Which operators carry a lower bound: 11 electrons in 7 orbitals of the radical cation of difluoramine

F₂HN⁺, the radical cation of difluoramine (SMILES FNF, with its heavy atoms numbered from the left). Bond lengths in Å: N–H 1.05. We keep 11 electrons in 7 localized ROHF/6-31G orbitals of the doublet, and freeze the other 14. Filled in the mean field: 1 = σ(N–H), 2 = p(F1), 3 = p(F3), 4 = p′(F1), 5 = p′(F3). Half filled: 6 = p(N). Empty: 7 = σ*(N–H).

Let a_p and b_p remove an up and a down electron from orbital p, and E_pq = a_p†a_q + b_p†b_q. Then H = Σ h_pq E_pq + ½ Σ (pq|rs) (E_pq E_rs − δ_qr E_ps) is defined by these rounded integrals, with h_pq = h_qp and (pq|rs) = (qp|rs) = (rs|pq). Any others are set to zero. That can drop small repulsion integrals. With that and the rounding, this H is only a model of the active space. Energies are in millihartree.
h11 = −5386, h22 = −5576, h33 = −5576, h44 = −5581, h55 = −5581, h66 = −5221, h77 = −3852, h12 = −26, h13 = −26, h14 = −65, h15 = −65, h16 = 6, h17 = −599, h23 = −16, h24 = 2, h25 = 2, h26 = 26, h27 = 6, h34 = 2, h35 = 2, h36 = 26, h37 = 6, h46 = −5, h47 = 62, h56 = −5, h57 = 62, h67 = −116
(11|11) = 809, (11|22) = 338, (11|33) = 338, (11|44) = 320, (11|55) = 320, (11|66) = 596, (11|77) = 664, (22|22) = 846, (22|33) = 261, (22|44) = 794, (22|55) = 256, (22|66) = 429, (22|77) = 296, (33|33) = 846, (33|44) = 256, (33|55) = 794, (33|66) = 429, (33|77) = 296, (44|44) = 916, (44|55) = 255, (44|66) = 398, (44|77) = 285, (55|55) = 916, (55|66) = 398, (55|77) = 285, (66|66) = 686, (66|77) = 477, (77|77) = 660
(16|16) = 70, (17|17) = 153, (24|24) = 42, (26|26) = 72, (35|35) = 42, (36|36) = 72, (67|67) = 26
(11|16) = 11, (11|17) = 95, (11|23) = 23, (11|26) = 80, (11|36) = 80, (11|47) = 15, (11|57) = 15, (22|17) = 52, (22|23) = −16, (22|26) = −139, (22|27) = −14, (22|36) = 44, (22|47) = −31, (22|67) = 17, (33|17) = 52, (33|23) = −16, (33|26) = 44, (33|36) = −139, (33|37) = −14, (33|57) = −31, (33|67) = 17, (44|14) = 10, (44|17) = 44, (44|23) = −15, (44|26) = −132, (44|27) = −13, (44|36) = 37, (44|47) = −39, (44|67) = 15, (55|15) = 10, (55|17) = 44, (55|23) = −15, (55|26) = 37, (55|36) = −132, (55|37) = −13, (55|57) = −39, (55|67) = 15, (66|16) = −34, (66|17) = 139, (66|23) = 21, (66|26) = 76, (66|36) = 76, (66|67) = 11, (77|16) = 22, (77|17) = −16, (77|23) = 16, (77|26) = 56, (77|36) = 56, (77|47) = 19, (77|57) = 19, (77|67) = −15
(12|16) = 19, (13|16) = 19, (16|17) = −11, (16|67) = 30, (17|26) = 27, (17|36) = 27, (17|67) = 21, (23|26) = 13, (23|36) = 13, (24|46) = −13, (26|36) = 12, (26|47) = 12, (35|56) = −13, (36|57) = 12

E₀ is the lowest energy of this finite-basis H for 11 electrons with total spin 1/2. ⟨H⟩ is linear in the moments γ_pq = ⟨E_pq⟩ and Γ(pq|rs) = ⟨E_pq E_rs⟩ − δ_qr γ_ps, the spin-free one- and two-electron reduced density matrices (RDMs). As H is real, we can take the state to be real, with γ_pq = γ_qp and Γ(pq|rs) = Γ(rs|pq) = Γ(qp|sr). Minimizing ⟨H⟩ over all values of the moments that meet a chosen set of necessary conditions is a semidefinite program, and gives a lower bound (the variational 2-RDM method, or bootstrap).

Our operators are the excitations E_pq, the triplet excitations M_pq = √6 b_p†a_q, the singlet pairs S_pq = b_q a_p + b_p a_q, the triplet pairs T_pq = √6 a_q a_p, the hole pairs S† and T†, and c_p = √2 a_p and c†. The square roots only clear fractions. Averaging a state over all directions of its spin leaves γ and Γ unchanged, so we always do so, for trial states too. Then γ and Γ determine the averages of our operators' products. Normal ordering gives
⟨E_pq†E_rs⟩ = δ_pr γ_qs + Γ(qp|rs)
⟨M_pq†M_rs⟩ = 3δ_pr γ_qs − Γ(qp|rs) − 2Γ(qs|rp)
⟨S_pq†S_rs⟩ = Γ(pr|qs) + Γ(ps|qr)
⟨T_pq†T_rs⟩ = Γ(pr|qs) − Γ(ps|qr)
For holes, add 2δ_pq w_rs + 2δ_rs w_pq − δ_ps w_rq − δ_rq w_ps to each Γ(pq|rs), where w = δ − γ.

The N-representability conditions that we impose are:
- Sum rules, two for the number of electrons and one for the total spin: Σ γ_pp = 11, Σ_r Γ(pq|rr) = 10γ_pq and Σ Γ(pq|qp) = −40.
- Box bounds: 0 ≤ γ_pp ≤ 2, 0 ≤ Γ(pp|qq) ≤ 4, and any other γ is within ±1 and Γ within ±2.
- ⟨A†A⟩ ≥ 0 for each single operator A above.
- The square O†O has ⟨O†O⟩ ≥ 0 for every real combination O of the operators in a chosen basis, so that their moment matrix ⟨A†B⟩ is positive semidefinite. It has a block for each type of operator, and the constant 1 counts as type E. Complete blocks give the P (S, T), Q (S†, T†) and G (E, M) conditions.

This H is small enough to diagonalize, so we do that first. To make a trial state, we take the main kets of the exact lowest state, and optimize and round their amplitudes. This trial state, which we don't normalize, gives an upper bound. In its kets, pq creates the singlet pair a_p†b_q† + a_q†b_p†, pp creates a_p†b_p†, and a lone p creates a_p†.
ψ = 500|11 22 33 44 55 6⟩ − 37|22 33 44 55 77 6⟩ − 21|11 22 33 44 55 7⟩ + 19|11 22 37 44 55 6⟩ + 19|11 27 33 44 55 6⟩ − 19|22 33 44 55 66 1⟩ + 16|22 33 44 55 67 1⟩ + 8|17 22 44 55 66 3⟩ + 8|17 33 44 55 66 2⟩ + 8|22 33 44 55 77 1⟩ + 6|11 22 33 44 57 6⟩ + 6|11 22 33 47 55 6⟩ + 4|11 22 44 57 66 3⟩ + 4|11 33 47 55 66 2⟩ − 3|22 33 44 55 66 7⟩ + 2|11 22 44 55 66 7⟩ + 2|11 33 44 55 66 7⟩ − |14 22 33 55 77 6⟩ − |15 22 33 44 77 6⟩
Its energy is U ≈ −36464.565, and its correlation energy, counted from the determinant of its most occupied natural orbitals, is 15.5. The orbitals hold 1.98, 2.00, 2.00, 2.00, 2.00, 1.00 and 0.02 electrons. By the gap we mean U minus the lower bound, and by a gain or loss a rise or fall of the lower bound. We also use E₀ to judge our progress and decide when to stop.

We start with all 211 operators in the basis. The bound is then −36465.943, and the gap is 1.378. Adding the T1 and T2 conditions as well, ⟨O†O + OO†⟩ ≥ 0 for every cubic O, would leave 0.190. The question is which of our operators the bound needs, if we let the gap grow to a limit of about 8.5. Choices are made before rounding, and ties or very near ties are broken arbitrarily. Gains, losses and computed bounds follow from the rounded gaps, so a very small gain or loss shows as zero. Moments, matrix entries, weights and other diagnostics are each rounded from unrounded values, so they can disagree in the last digits, or show as zero when small. Numbers are computed in floating point unless they are called proved. Proved bounds are rounded outwards, and the windows between them come from the printed numbers, as do percentages. By the minimizer we mean the optimal moments, taken near their analytic centre if they aren't unique.

Leaving aside the smallest blocks:
block | operators | gap without it | gap with no other block
E | 50 | 8.47 | 42.9
M | 49 | 2.679 | 429
S | 28 | 1.735 | 6319
S† | 28 | 16.67 | 4231
T | 21 | 1.378 | 11084
T† | 21 | 2.293 | 9637

The dual solution is a certificate: it writes ⟨H⟩ as the bound plus nonnegative terms, such as weighted squares. A term's slack is its value in ψ, so the slacks add up to the gap and show where the bound, or ψ, falls short. In a tight certificate, an operator's square can therefore have a large weight only if the operator nearly annihilates ψ. A certificate's split into squares isn't unique, so squares that we quote in different places can come from different splits.

These are some of the certificate's main squares:
weight | operator | slack
348 | E17 + 0.31 E26 + 0.31 E36 + 0.28 E47 + … | 0.06
193 | M17 + 0.13 M67 − 0.12 M47 − 0.12 M57 + … | 0.18
176 | T26† − 0.63 T36† + 0.16 T12† + 0.15 T27† + … | 0.002
142 | E36 − 0.96 E26 − 0.21 E56 + 0.65 + … | 0.01
56 | E67 + 0.84 E21 + 0.83 E31 + 1.4 + … | 0.20
40 | E66 − E11 − 0.97 E77 + 0.65 E56 + … | 0.04
30 | M77 + 0.63 M44 + 0.63 M55 + 0.58 M21 + … | 0.17
Since E17 puts an electron into the nearly full σ(N–H), it nearly annihilates ψ, and its square averages to only 0.014 there.
Since M17 puts an electron into the nearly full σ(N–H), it nearly annihilates ψ, and its square averages to only 0.036 there.
The operator T26† − T36† puts an electron into the combination of orbitals φ2 − φ3 (where φ_p is orbital p), which already holds 2.00 electrons. So its square averages to 0 in ψ, against 0.0043 for T26† alone.

We first remove the whole of blocks T, c and c†, which leaves a gap of 1.378. We then try removing each operator in turn, and drop E14, E15, E24, E25, E34, E35, E43, E44, E45, E52, E54, E55, M14, M15, M23, M24, M25, M32, M34, M35, M43, M45, M46, M52, M54, M56, S12, S13, S14, S15, S16, S17, S22, S23, S24, S25, S26, S27, S33, S34, S35, S36, S37, S44, S45, S46, S47, S55, S56, S57 and T23†, which add little. That leaves a gap of 1.417. From here we remove one operator at a time. Removing an operator is like adding an infinite ε to its diagonal entry in the moment matrix. As ε grows, the bound falls at the rate Z, the operator's diagonal entry in the certificate's Gram matrix. But Z shrinks as other operators take over, at first over the range r = −Z/(dZ/dε). So Zr is a rough guide to the loss. It is usually too low, and far too low if the others can't take over fully. One extra solve gives Z and r for every operator, from the interior-point solver's Hessian on the central path at a barrier weight of gap/200. The first time, we try every removal by solving again. After that we try the four with the least Zr, five at random, and those that lost least when last tried. We take the one that loses least, and the tables show it with a random sample of the others that we tried.

Next we remove these, with the gap after each: M64 → 1.421; S67 → 1.424; M42 → 1.427; E32 → 1.430; M65 → 1.434; E42 → 1.439; M41 → 1.444; M51 → 1.449; M53 → 1.454; E53 → 1.456; the constant → 1.462; M22 → 1.469; M33 → 1.476; M55 → 1.484; M16 → 1.493; M11 → 1.497; M36 → 1.502; M74 → 1.510; E64 → 1.519; M13 → 1.530; E33 → 1.540; M12 → 1.553; E65 → 1.566; E13 → 1.581; E12 → 1.592; M75 → 1.611; M44 → 1.630; M26 → 1.647; E56 → 1.667; E51 → 1.677; E23 → 1.694; E74 → 1.715; E75 → 1.725; E46 → 1.750; E41 → 1.762; M62 → 1.790; M21 → 1.816; M63 → 1.838.

With 87 operators left, the gap is 1.838. We try 10 removals, and show 8.
operator | Z | r | Zr | loss
E26 | 73 | 0.0013 | 0.095 | 0.490
M27 | 36 | 0.0019 | 0.068 | 0.106
M31 | 12 | 0.0017 | 0.020 | 0.047
M47 | 14 | 0.0016 | 0.022 | 0.055
M73 | 0.013 | 2.4 | 0.031 | 0.059
S45† | 176 | 0.00015 | 0.026 | 0.075
T26† | 167 | 0.0038 | 0.63 | 0.151
T36† | 176 | 0.0061 | 1.1 | 0.275
We remove M31, which moves an electron from σ(N–H) to p(F3) and flips its spin.

Next we remove these, with the gap after each: M57 → 1.934; M47 → 1.985; E73 → 2.050.

With 83 operators left, the gap is 2.050. We try 13 removals, and show 8.
operator | Z | r | Zr | loss
E27 | 40 | 0.0010 | 0.040 | 8.21
E67 | 83 | 0.016 | 1.3 | 1.43
E72 | 0.065 | 0.66 | 0.043 | 0.059
M72 | 0.014 | 2.4 | 0.034 | 0.058
S12† | 63 | 0.0019 | 0.12 | 0.352
S34† | 170 | 0.00015 | 0.026 | 0.217
T14† | 32 | 0.0018 | 0.058 | 0.481
T25† | 127 | 0.00018 | 0.023 | 24.19
We remove M72, which moves an electron from p(F1) to σ*(N–H) and flips its spin. That makes E22 matter more: its loss rises from 0.063 to 0.108.
The new minimizer has Γ(77|77) = 0.017 (0.011 in ψ). For A = M77, B = M72, C = M73 and D = M76,
⟨A†A⟩ = 3γ77 − 3Γ(77|77) = 0.0217
⟨A†B⟩ = 3γ27 − 3Γ(27|77) = 0.234, ⟨B†B⟩ = 3γ22 − 2Γ(22|77) − Γ(27|72) = 5.92
⟨A†C⟩ = 3γ37 − 3Γ(37|77) = 0.232, ⟨B†C⟩ = 3γ23 − 2Γ(23|77) − Γ(27|73) = −0.01, ⟨C†C⟩ = 3γ33 − 2Γ(33|77) − Γ(37|73) = 5.92
⟨A†D⟩ = 3γ67 − 3Γ(67|77) = −0.131, ⟨B†D⟩ = 3γ26 − 2Γ(26|77) − Γ(27|76) = 0.01, ⟨C†D⟩ = 3γ36 − 2Γ(36|77) − Γ(37|76) = 0.01, ⟨D†D⟩ = 3γ66 − 2Γ(66|77) − Γ(67|76) = 2.97
So O = A − 0.04B − 0.04C + 0.04D has ⟨O†O⟩ = −0.0025, against 0.011 in ψ.

Next we remove these, with the gap after each: M73 → 2.146; M37 → 2.204; E16 → 2.271; E72 → 2.359; M27 → 2.450; M76 → 2.545.

With 76 operators left, the gap is 2.545. We try 11 removals, and show 9.
operator | Z | r | Zr | loss
E31 | 48 | 0.0015 | 0.072 | 0.128
S11 | 0.055 | 1.2 | 0.066 | 0.098
S23† | 167 | 0.00017 | 0.028 | 104.8
S24† | 516 | 0.0011 | 0.57 | 753
S57† | 35 | 0.00085 | 0.030 | 5.86
S66† | 100 | 0.062 | 6.2 | 93.1
T12† | 57 | 0.0030 | 0.17 | 0.114
T25† | 126 | 0.00022 | 0.028 | 24.14
T45† | 137 | 0.00020 | 0.027 | 0.265
We remove S11, which takes a singlet pair from σ(N–H).
The new minimizer has Γ(67|67) = −0.0105 (−0.001 in ψ; coefficient 26 in ⟨H⟩, counting every term with this moment), Γ(11|11) = 1.98, Γ(16|16) = 0.002, Γ(17|17) = −0.159, Γ(66|66) = 0.006 and Γ(77|77) = 0.018. For O = S66 + S77 + 0.1 S11,
⟨O†O⟩ = 2Γ(66|66) + 2Γ(77|77) + 0.02Γ(11|11) + 4Γ(67|67) + 0.4Γ(16|16) + 0.4Γ(17|17) = 0.0120 + 0.0360 + 0.0396 − 0.0420 + 0.0008 − 0.0636 = −0.0172, against 0.010 in ψ.

With 75 operators left, the gap is 2.643. We try 13 removals, and show 8.
operator | Z | r | Zr | loss
E31 | 48 | 0.0016 | 0.077 | 0.136
E57 | 102 | 0.0014 | 0.14 | 8.83
M67 | 2.9 | 0.034 | 0.10 | 0.170
T12† | 54 | 0.0030 | 0.16 | 0.119
T13† | 71 | 0.0032 | 0.23 | 0.153
T25† | 128 | 0.00022 | 0.028 | 24.15
T34† | 139 | 0.00020 | 0.028 | 0.287
T45† | 139 | 0.00021 | 0.029 | 0.269
We remove T12†, which puts a triplet pair into σ(N–H) and p(F1). That makes E11 matter more: its loss rises from 0.263 to 8.09.
The new minimizer has γ15 = 0.0015 (0.0004 in ψ; coefficient −130 in ⟨H⟩). For A = T12† and B = T25†,
⟨A†A⟩ = 6 − 3γ11 − 3γ22 + Γ(11|22) − Γ(12|21) = 0
⟨A†B⟩ = 3γ15 + Γ(12|25) − Γ(15|22) = 0.0027, ⟨B†B⟩ = 6 − 3γ22 − 3γ55 + Γ(22|55) − Γ(25|52) = 0
So O = A − B has ⟨O†O⟩ = −0.0054, against 0.00075 in ψ.

With 74 operators left, the gap is 2.762. We try 14 removals, and show 8.
operator | Z | r | Zr | loss
E31 | 50 | 0.0017 | 0.085 | 0.173
M71 | 0.86 | 2.7 | 2.3 | 2.15
S23† | 158 | 0.00019 | 0.030 | 104.8
S45† | 173 | 0.00018 | 0.031 | 0.25
T13† | 66 | 0.0032 | 0.21 | 0.155
T16† | 1.2 | 0.019 | 0.023 | 0.205
T36† | 194 | 0.015 | 2.9 | 1.00
T45† | 135 | 0.00021 | 0.028 | 0.229
We remove T13†, which puts a triplet pair into σ(N–H) and p(F3).
The new minimizer has γ37 = 0.079 (0.075 in ψ; coefficient 12 in ⟨H⟩) and γ77 = 0.026 (0.023 in ψ). For A = T13† and B = T17†,
⟨A†A⟩ = 6 − 3γ11 − 3γ33 + Γ(11|33) − Γ(13|31) = 0
⟨A†B⟩ = −3γ37 + Γ(11|37) − Γ(13|71) = −0.0085, ⟨B†B⟩ = 6 − 3γ11 − 3γ77 + Γ(11|77) − Γ(17|71) = 0.005
So O = A + 0.8B has ⟨O†O⟩ = −0.010, against 0.0026 in ψ.

With 73 operators left, the gap is 2.917. We try 12 removals, and show 6.
operator | Z | r | Zr | loss
E22 | 6.4 | 0.018 | 0.12 | 0.19
M67 | 1.5 | 0.043 | 0.065 | 0.14
T16† | 1.2 | 0.020 | 0.024 | 0.19
T35† | 458 | 0.0054 | 2.5 | 405
T45† | 133 | 0.00022 | 0.029 | 0.23
T57† | 51 | 0.0043 | 0.22 | 121.2
We remove M67, which moves an electron from σ*(N–H) to p(N) and flips its spin.

Next we remove M61, which leaves a gap of 3.11.

With 71 operators left, the gap is 3.11. We try 7 removals, and show 6.
operator | Z | r | Zr | loss
E22 | 6.2 | 0.019 | 0.12 | 0.16
S23† | 150 | 0.00023 | 0.035 | 104.9
S45† | 173 | 0.00020 | 0.035 | 0.26
S67† | 1.8 | 0.77 | 1.4 | 2.85
T16† | 1.5 | 0.023 | 0.035 | 0.25
T45† | 131 | 0.00024 | 0.031 | 0.24
We remove E22, which counts the electrons in p(F1). That makes E66 matter more: its loss rises from 2.75 to 26.67.
The new minimizer has Γ(22|37) = 0.159 (0.150 in ψ; coefficient 0 in ⟨H⟩) and Γ(22|36) = 0.010 (0.003 in ψ; coefficient 88 in ⟨H⟩). For A = E37, B = E36, C = E22 and D = E11,
⟨A†A⟩ = γ77 + Γ(37|73) = 0.0073
⟨A†B⟩ = γ67 + Γ(36|73) = −0.00053, ⟨B†B⟩ = γ66 + Γ(36|63) = 0.0022
⟨A†C⟩ = Γ(22|37) = 0.1594, ⟨B†C⟩ = Γ(22|36) = 0.0102, ⟨C†C⟩ = γ22 + Γ(22|22) = 3.988
⟨A†D⟩ = Γ(11|37) = 0.1527, ⟨B†D⟩ = Γ(11|36) = 0.0038, ⟨C†D⟩ = Γ(11|22) = 3.9536, ⟨D†D⟩ = γ11 + Γ(11|11) = 3.957
So O = A + 0.8B − 0.3C + 0.26D has ⟨O†O⟩ = −0.0020, against 0.0035 in ψ.

Next we remove T16†, which leaves a gap of 3.54.

With 69 operators left, the gap is 3.54. We try 16 removals, and show 7.
operator | Z | r | Zr | loss
S77 | 4.6 | 0.071 | 0.33 | 0.77
S12† | 84 | 0.0026 | 0.22 | 8.01
S25† | 174 | 0.00025 | 0.044 | 24.19
S45† | 182 | 0.00022 | 0.040 | 0.11
T45† | 131 | 0.00027 | 0.035 | 0.10
T46† | 143 | 0.0077 | 1.1 | 631
T67† | 1.4 | 3.6 | 5.0 | 23.63
We remove T45†, which puts a triplet pair into p′(F1) and p′(F3).
The new minimizer has γ46 = 0.04 (0.00 in ψ; coefficient −10 in ⟨H⟩). For A = T45† and B = T56†,
⟨A†A⟩ = 6 − 3γ44 − 3γ55 + Γ(44|55) − Γ(45|54) = 0
⟨A†B⟩ = 3γ46 + Γ(45|56) − Γ(46|55) = 0.068, ⟨B†B⟩ = 6 − 3γ55 − 3γ66 + Γ(55|66) − Γ(56|65) = 0.00
So O = A − B has ⟨O†O⟩ = −0.14, against less than 0.001 in ψ.

Next we remove S45†, which leaves a gap of 3.65.

With 67 operators left, the gap is 3.65. We try 11 removals, and show 5.
operator | Z | r | Zr | loss
E71 | 4.0 | 1.4 | 5.6 | 7.17
M71 | 0.77 | 3.3 | 2.5 | 2.57
M77 | 6.6 | 0.079 | 0.52 | 0.53
S66 | 6.1 | 0.059 | 0.36 | 0.80
S11† | 63 | 0.031 | 2.0 | 293.6
We remove M77, which flips the spin in σ*(N–H).
The new minimizer has Γ(17|77) = 0.009 (0.003 in ψ; coefficient −32 in ⟨H⟩) and Γ(77|77) = 0.024 (0.011 in ψ). For A = M17, B = M77 and C = M71,
⟨A†A⟩ = 3γ77 − 2Γ(11|77) − Γ(17|71) = 0.052
⟨A†B⟩ = −3Γ(17|77) = −0.028, ⟨B†B⟩ = 3γ77 − 3Γ(77|77) = 0.017
⟨A†C⟩ = −3Γ(17|17) = 0.52, ⟨B†C⟩ = 3γ17 − 3Γ(17|77) = −0.11, ⟨C†C⟩ = 3γ11 − 2Γ(11|77) − Γ(17|71) = 5.90
So O = A + 0.8B − 0.07C has ⟨O†O⟩ = −0.013, against 0.022 in ψ.

Next we remove these, with the gap after each: M66 → 4.69; S66 → 5.40; S77 → 5.40.

With 63 operators left, the gap is 5.40. We try 11 removals, and show 8.
operator | Z | r | Zr | loss
E31 | 15 | 0.0041 | 0.062 | 4.57
E61 | 1.6 | 1.0 | 1.6 | 3.35
M17 | 75 | 0.067 | 5.0 | 1.52
S25† | 168 | 0.00035 | 0.059 | 23.96
S77† | 1.2 | 1.5 | 1.8 | 3.03
T24† | 406 | 0.0044 | 1.8 | 780
T26† | 143 | 0.018 | 2.6 | 1.17
T36† | 143 | 0.018 | 2.6 | 1.17
We remove T26†, which puts a triplet pair into p(F1) and p(N).
The new minimizer has Γ(16|72) = 0.04 (0.00 in ψ; coefficient 0 in ⟨H⟩) and Γ(12|76) = −0.032 (−0.001 in ψ; coefficient 0 in ⟨H⟩). For A = T17† and B = T26†,
⟨A†A⟩ = 6 − 3γ11 − 3γ77 + Γ(11|77) − Γ(17|71) = 0.00
⟨A†B⟩ = Γ(12|76) − Γ(16|72) = −0.070, ⟨B†B⟩ = 6 − 3γ22 − 3γ66 + Γ(22|66) − Γ(26|62) = 0
So O = A + B has ⟨O†O⟩ = −0.14, against 0.003 in ψ.

With 62 operators left, the gap is 6.57. We try 14 removals, and show 7.
operator | Z | r | Zr | loss
E36 | 128 | 0.011 | 1.4 | 9.61
E62 | 2.4 | 1.5 | 3.6 | 6.25
E67 | 160 | 0.23 | 37 | 64.4
S34† | 176 | 0.00041 | 0.072 | 24.4
S67† | 2.0 | 1.3 | 2.6 | 17.80
T34† | 115 | 0.00073 | 0.084 | 24.4
T36† | 133 | 0.032 | 4.3 | 1.17
We remove T36†, which puts a triplet pair into p(F3) and p(N).
The new minimizer has Γ(16|73) = 0.037 (0.003 in ψ; coefficient 0 in ⟨H⟩) and γ77 = 0.044 (0.023 in ψ). For A = T17† and B = T36†,
⟨A†A⟩ = 6 − 3γ11 − 3γ77 + Γ(11|77) − Γ(17|71) = 0.00
⟨A†B⟩ = Γ(13|76) − Γ(16|73) = −0.067, ⟨B†B⟩ = 6 − 3γ33 − 3γ66 + Γ(33|66) − Γ(36|63) = 0
So O = A + B has ⟨O†O⟩ = −0.13, against 0.003 in ψ.

Every removal that we try now would take the gap past our limit, so we stop. A check of all the removals shows that the cheapest, of M17, would raise it to 8.55. We end with these 61 operators, for which the bound is −36472.31 and the gap is 7.74:
Block E: E11, E17, E21, E26, E27, E31, E36, E37, E47, E57, E61, E62, E63, E66, E67, E71, E76, E77
Block M: M17, M71
Block S†: all but S45†
Block T†: all but T12†, T13†, T16†, T23†, T26†, T36† and T45†

Losses don't add. Two operators that can stand in for each other lose more together than the sum, and two that need each other lose less. We try a random 40 of the 1172 pairs that share an orbital or a block. These are the three that lose most relative to the sum, the two that lose least, and three more at random:
A | B | without A | without B | without both
E21 | E71 | 5.15 | 7.05 | 10.51
E31 | E37 | 5.15 | 84.0 | 139.7
E31 | T15† | 5.15 | 7.04 | 40.2
E47 | S17† | 148.7 | 215.7 | 327
E77 | S77† | 34.1 | 6.89 | 190.3
S13† | S34† | 10.73 | 24.8 | 185.1
S17† | S66† | 215.7 | 281.6 | 441
S22† | T25† | 888 | 24.8 | 951

The sum-of-squares certificate for the conditions that we chose, rounded to rational numbers and verified in exact arithmetic, proves E₀ ≥ −36472.31. These are some of its main squares:
weight | operator | slack
422 | E17 − 0.17 E77 + 0.14 E66 − 0.14 E21 + … | 0.6
168 | E67 − 0.13 E77 + 0.08 E61 − 0.07 E62 + … | 2.3
104 | T17† + 0.26 T47† + 0.26 T57† + 0.12 T27† + … | 0.3
83 | E66 − 0.72 E26 − 0.72 E36 − 0.49 E11 + … | 0.3
71 | M17 − 0.09 M71 | 0.4
68 | E27 + 0.46 E37 − 0.23 E77 − 0.22 E26 + … | 0.3
To see why E66 and E11 go together, note that E66|11 22 33 44 55 6⟩ = 0.5 E11|11 22 33 44 55 6⟩. So this ket of ψ is annihilated by E66 − 0.5 E11. Its square averages to 0.014 in ψ, against 1.0 for E66 alone.

With the trial state, we have proved −36472.31 ≤ E₀ ≤ −36464.56, a window of 7.75, or 50% of ψ's correlation energy. Our earlier diagonalization gave E₀ ≈ −36464.75, so the lower bound is off by 7.56 and the upper by 0.19.